The transverse-field Ising model on a ring of 8, at Γ = 1

With Pauli matrices on 8 sites, H = C − Γ Σ Xᵢ and C = Σ J ZᵢZⱼ over 8 bonds:
J = 1 on 1–2, 1–8, 2–3, 3–4, 4–5, 5–6, 6–7, 7–8
Bound the lowest energy E₀.

Bounds are rounded outwards (lower ones down, upper ones up), and the values g(b) are rounded down before they are summed. Errors come from the printed bounds.

C is least, −8, in 2 configurations, such as {1,3,5,7} down. So −8 − 8×1 = −16 ≤ E₀ ≤ −8. Give each site half of its bonds' energy, of size at most ½Σ|J|. Xᵢ anticommutes with that, so E₀ ≥ −8×√(1² + 1²) ≥ −11.314.

No off-diagonal element is positive, so E₀ ≥ min Hψ/ψ over configurations, for any ψ > 0 (Barta). Take ψ = r^(C/2) with r = 0.644. If flipping site i raises C by 2bᵢ, then Hψ/ψ = Σ g(bᵢ) with g(b) = −b/2 − 0.644ᵇ, which is at least −1.415 at b = 2, −1 at 0, −1.412 at −2. The worst configuration at each value of C:
C | configurations | down spins of the worst | Hψ/ψ
−8 | 2 | {1,3,5,7} | 8g(2) ≥ −11.32
−4 | 56 | {1,3,5} | 5g(2) + 2g(0) + g(−2) ≥ −10.487
0 | 140 | {1,3} | 3g(2) + 2g(0) + 3g(−2) ≥ −10.481
4 | 56 | {1} | g(2) + 2g(0) + 5g(−2) ≥ −10.475
8 | 2 | {} | 8g(−2) ≥ −11.296
So Barta's bound is E₀ ≥ −11.32.

The eigenvector certifies −10.25167 ≤ E₀ ≤ −10.25166. It has mean X ≈ 0.64, and weight ≈ 0.42 on the 2 minima of C. Optimized Barta and Rayleigh bounds, with sizes counted after symmetry, and errors from that upper end relative to the 2.25166 that it gains below −8:
  log ψ ∝ C (1 parameter): −11.314 (47%) and −10.025 (10%)
  + ZᵢZⱼ at distance 2 (2 parameters): −10.576 (14%) and −10.198 (2.4%)
  + all ZᵢZⱼ (4 parameters): −10.411 (7.1%) and −10.240 (0.52%)
Minimizing ⟨H⟩ subject only to ⟨O†O⟩ ≥ 0 needs no enumeration. It gives −10.509 (11%; 13 moments) with O spanned by 1 and single Paulis, −10.509 (11%; 19 moments) with bond ZZ too and −10.278 (1.2%; 74 moments, 0.1 s) with all bond strings.

The two simple lower bounds at other fields, each retuned:
Γ | anticommutation ≥ | r | Barta ≥ | E₀ ≤
0.25 | −8.25 | 0.351 | −8.25 | −8.12
3 | −25.30 | 0.849 | −25.30 | −24.67
10 | −80.40 | 0.9513 | −80.41 | −80.20